Cutting a nine-site piece of the triangular lattice into fragments: lower bounds in the attractive Hubbard model

The sites, with one orbital each, lie on a triangular grid:

 1           2
   3   4   5   6
     7   8   9

The 14 nearest-neighbour bonds are 3–4–5–6, 7–8–9, 1–3, 2–5, 2–6, 3–7, 4–7, 4–8, 5–8, 5–9 and 6–9. The Hamiltonian is H = −t Σ hᵢⱼ + U Σ nᵢ↑nᵢ↓, where hᵢⱼ = Σσ (c†ᵢσ cⱼσ + h.c.) hops along a bond. Here t = −1 and U = −6, so energies are in units of |t|.

We bound E₀, the lowest energy of this finite lattice model with nine electrons, using interacting pieces of at most six sites.

Bounds are rounded outwards (lower ones down, upper ones up). Gaps and percentages come from the printed numbers.

From above, the best determinant found gives −29.393 and a Lanczos vector of spin 1/2 over 15,876 determinants gives E₀ ≤ −30.652, with a hopping energy of −9.61. For a lower bound, put xᵢ = nᵢ − 1 and qᵢ = xᵢ²/2. Since Σxᵢ = 0, the on-site terms equal −6Σqᵢ, and any multiple μΣxᵢ can be subtracted. If H is cut into pieces, E₀ is at least the sum of their lowest eigenvalues, each taken over all electron numbers N and spins S (Anderson's bound).

Start with the stars (a site and its neighbours). A piece that lies inside a larger one is dropped. Each term is shared equally among those of the four pieces that contain it. Here μ = 0.

piece | how many | N, S | energy ≥
h₁₃ + (1/2)(h₃₄ + h₃₇) + (1/3)h₄₇ − 6q₁ − 3q₃ − (3/2)q₄ − 2q₇ | 1 | 4, 0 | −7.497
h₂₅ + h₂₆ + h₅₆ + h₆₉ + (1/3)(h₄₅ + h₄₈ + h₅₈) + (1/2)(h₅₉ + h₈₉) − 6(q₂ + q₆) − (3/2)q₄ − 2(q₅ + q₈) − 3q₉ | 1 | 6, 0 | −13.018
(1/2)(h₃₄ + h₃₇ + h₇₈) + (1/3)(h₄₅ + h₄₇ + h₄₈ + h₅₈) − 3q₃ − (3/2)q₄ − 2(q₅ + q₇ + q₈) | 1 | 6, 0 | −6.534
(1/3)(h₄₅ + h₄₇ + h₄₈ + h₅₈) + (1/2)(h₅₉ + h₇₈ + h₈₉) − (3/2)q₄ − 2(q₅ + q₇ + q₈) − 3q₉ | 1 | 6, 0 | −6.566

So E₀ ≥ −7.497 − 13.018 − 6.534 − 6.566 = −33.615. The pieces' ground states disagree: ⟨h₅₉⟩ is −1.11 in {4, 5, 7, 8, 9} but −0.41 in {2, 4, 5, 6, 8, 9} (the trial state has −0.56), and ⟨q₅⟩ is 0.373 in {2, 4, 5, 6, 8, 9} but 0.443 in {3, 4, 5, 7, 8} (the trial state has 0.361). Moving a little of a term to the piece where it contributes the higher energy raises the sum.

The next table tunes the shares, then adds a free-electron piece that spans the whole graph (its minimum is −Σ|one-electron levels|), and then lets overlapping pieces trade terms Sᵢ·Sⱼ, xᵢxⱼ and longer hops that cancel in the sum. Each entry has its own tuned μ. A linking piece is a bond that those rings miss, with its neighbours if that makes at most six.

pieces | how many | sites in each | equal | tuned | free piece | trades | gap/hopping energy | seconds
bonds | 14 | 2 | −44.82 | −44.59 | −37.53 | −37.53 | 72% | 1.7
stars | 4 | 4–6 | −33.55 | −32.60 | −32.60 | −32.54 | 20% | 5.6
connected triples | 23 | 3 | −38.29 | −35.71 | −35.35 | −35.18 | 47% | 7.2
connected sets of four | 34 | 4 | −37.23 | −33.59 | −33.59 | −33.44 | 29% | 43
fused triangles (joined in pairs where they share a bond) with linking pieces | 6 | 4 | −34.50 | −33.64 | −33.64 | −33.53 | 30% | 1.5

For the stars, the three steps remove 33%, 0% and 2% of the equal shares' gap.

Here is a whole certificate on the stars, with the shares from the column “tuned” rounded. Here μ = −0.2. A piece's slack is its mean in the trial state less its bound.

piece | copies | N, S | energy ≥ | slack
h₁₃ + 0.3h₃₄ + 0.4h₃₇ − 6q₁ − 4.7q₃ + 0.2x₁ + 0.1x₃ | 1 | tie, 2 to 4 electrons | −6.232 | 0.334
h₂₅ + h₂₆ + h₅₆ + h₅₉ + h₆₉ + 0.5h₄₅ + 0.2h₄₈ + 0.7h₅₈ + 0.9h₈₉ − 6(q₂ + q₆) + 0.1q₄ − 6.1q₅ − 2.4q₈ − 5.8q₉ + 0.2(x₂ + x₅ + x₆ + x₉) − 0.1x₄ + 0.1x₈ | 1 | 8, 0 | −15.889 | 0.765
0.7(h₃₄ + h₄₈) + 0.6h₃₇ + 0.5h₄₅ + h₄₇ + 0.2h₅₈ + 0.9h₇₈ − 1.3q₃ − 5.9q₄ + 0.1q₅ − 5.8q₇ − 2q₈ + 0.1(x₃ + x₈) + 0.3x₄ + 0.2x₇ | 1 | 4, 0 | −9.355 | 0.787
0.1(h₄₈ + h₅₈ + h₇₈ + h₈₉) − 0.2(q₄ + q₇ + q₉) − 1.6q₈ | 1 | tie, 2 to 8 electrons | −1.229 | 0.167

So E₀ ≥ −6.232 − 15.889 − 9.355 − 1.229 = −32.705. The slacks add up to 2.053, which is this certificate's gap, and 38% of that lies in the piece on {3, 4, 5, 7, 8}. The best entry in the table of all the cuts gives −32.54 ≤ E₀ ≤ −30.652.